Euler–Rayleigh sums for a confined well on the line

(a) A particle on the line is kept in |x| < 1, with ∂ψ/∂n = −ψ at |x| = 1. It has H = p² − λv, with ħ = 1 and v = (1 − 2|x|)². Enclose the coupling λ₁ above which it has a negative level. Also bound the next such coupling λ₂ with the same symmetry.
(b) Enclose the coupling λ₁ above which it has a negative level among odd states. The rest is as in (a).

Bounds are rounded outwards (lower ones down, upper ones up). Gaps and percentages come from the rounded numbers as printed.

(a) The lowest state f is even, so work on 0 < x < 1. The wall sets f′(1) = −f(1). The regular solution of −f″ = λvf is Σ(−λ)ᵏfₖ, with f₀ = 1, and each xⁿ in vfₖ puts xⁿ⁺²/((n + 1)(n + 2)) into fₖ₊₁. With cₖ = fₖ(1) + fₖ′(1), Σ(−λ)ᵏcₖ is entire of order ½ and equals Π(1 − λ/λⱼ). Newton's identities give sₖ = Σλⱼ⁻ᵏ, and sₖ^(−1/k) < λ₁ < sₖ₋₁/sₖ.

Order 1:
  f₁ = x²/2 − 2x³/3 + x⁴/3
  c₁ = 3/2 − 8/3 + 5/3 = 1/2
  s₁ = c₁ = 1/2
so λ₁ ≥ 2.

Order 2:
  f₂ = x⁴/24 − 2x⁵/15 + x⁶/6 − 2x⁷/21 + x⁸/42
  c₂ = 5/24 − 4/5 + 7/6 − 16/21 + 3/14 = 23/840
  s₂ = c₁s₁ − 2c₂ = 1/4 − 23/420 = 41/210
so λ₁ ≥ 2.263 and λ₁ ≤ 2.561.

Order 3:
  f₃ = x⁶/720 − x⁷/140 + 13x⁸/840 − 17x⁹/945 + x¹⁰/84 − x¹¹/231 + x¹²/1386
  c₃ = 7/720 − 2/35 + 39/280 − 34/189 + 11/84 − 4/77 + 13/1386 = 59/166320
  s₃ = c₁s₂ − c₂s₁ + 3c₃ = 41/420 − 23/1680 + 59/55440 = 589/6930
so λ₁ ≥ 2.27443 and λ₁ ≤ 2.29712.

Order 4:
  f₄ = x⁸/40320 − x⁹/5670 + 5x¹⁰/9072 − 41x¹¹/41580 + 551x¹²/498960 − 46x¹³/57915 + x¹⁴/2772 − x¹⁵/10395 + x¹⁶/83160
  c₄ = 1/4480 − 1/567 + 55/9072 − 41/3465 + 7163/498960 − 644/57915 + 5/924 − 16/10395 + 17/83160 = 37/17297280
  s₄ = c₁s₃ − c₂s₂ + c₃s₁ − 4c₄ = 589/13860 − 943/176400 + 59/332640 − 37/4324320 = 353021/9459450
so λ₁ ≥ 2.275183 and λ₁ ≤ 2.277443.

So 2.275183 ≤ λ₁ ≤ 2.277443, a gap of 0.099% of λ₁ itself. Numerically (uncertified) λ₁ ≈ 2.2752456. On the same scale the lower bounds 2.000000, 2.263000, 2.274430 and 2.275183 miss it by 12%, 0.54%, 0.036% and 0.0028%, and the upper bounds 2.561000, 2.297120 and 2.277443 by 13%, 0.96% and 0.097%.

Removing the first term from s₂, which works best, gives λ₂ ≥ (41/210 − 1/2.277443²)^(−1/2) ≥ 20.2, against about 22.2 (uncertified).

(b) Writing ψ = xf(|x|) makes f a radial function in 3 dimensions, with ∇²f = f″ + 2f′/x and weight x². Below, x stands for |x|. The wall sets f′(1) = −2f(1). The regular solution of −∇²f = λvf is Σ(−λ)ᵏfₖ, with f₀ = 1, and each xⁿ in vfₖ puts xⁿ⁺²/((n + 2)(n + 3)) into fₖ₊₁. With cₖ = fₖ(1) + fₖ′(1)/2, Σ(−λ)ᵏcₖ is entire of order ½ and equals Π(1 − λ/λⱼ).

Order 1:
  f₁ = x²/6 − x³/3 + x⁴/5
  c₁ = 1/3 − 5/6 + 3/5 = 1/10
  s₁ = c₁ = 1/10
so λ₁ ≥ 10.

Order 2:
  f₂ = x⁴/120 − x⁵/30 + 11x⁶/210 − 4x⁷/105 + x⁸/90
  c₂ = 1/40 − 7/60 + 22/105 − 6/35 + 1/18 = 1/504
  s₂ = c₁s₁ − 2c₂ = 1/100 − 1/252 = 19/3150
so λ₁ ≥ 12.87 and λ₁ ≤ 16.58.

Order 3:
  f₃ = x⁶/5040 − x⁷/840 + 23x⁸/7560 − 4x⁹/945 + 47x¹⁰/13860 − 31x¹¹/20790 + x¹²/3510
  c₃ = 1/1260 − 3/560 + 23/1512 − 22/945 + 47/2310 − 403/41580 + 7/3510 = 1/61776
  s₃ = c₁s₂ − c₂s₁ + 3c₃ = 19/31500 − 1/5040 + 1/20592 = 1021/2252250
so λ₁ ≥ 13.017 and λ₁ ≤ 13.306.

Order 4:
  f₄ = x⁸/362880 − x⁹/45360 + 13x¹⁰/166320 − x¹¹/6237 + 193x¹²/926640 − 19x¹³/108108 + 17x¹⁴/180180 − 4x¹⁵/135135 + x¹⁶/238680
  c₄ = 1/72576 − 11/90720 + 13/27720 − 13/12474 + 1351/926640 − 95/72072 + 34/45045 − 34/135135 + 1/26520 = 1/14002560
  s₄ = c₁s₃ − c₂s₂ + c₃s₁ − 4c₄ = 1021/22522500 − 19/1587600 + 1/617760 − 1/3500640 = 32191/927753750
so λ₁ ≥ 13.0294 and λ₁ ≤ 13.065.

So 13.0294 ≤ λ₁ ≤ 13.0650, a gap of 0.27% of λ₁ itself. Numerically (uncertified) λ₁ ≈ 13.03076. On the same scale the lower bounds 10.0000, 12.8700, 13.0170 and 13.0294 miss it by 23%, 1.2%, 0.11% and 0.010%, and the upper bounds 16.5800, 13.3060 and 13.0650 by 27%, 2.1% and 0.26%.

Removing the first term from s₂, which works best, gives λ₂ ≥ (19/3150 − 1/13.065²)^(−1/2) ≥ 75.9, against about 91.7 (uncertified).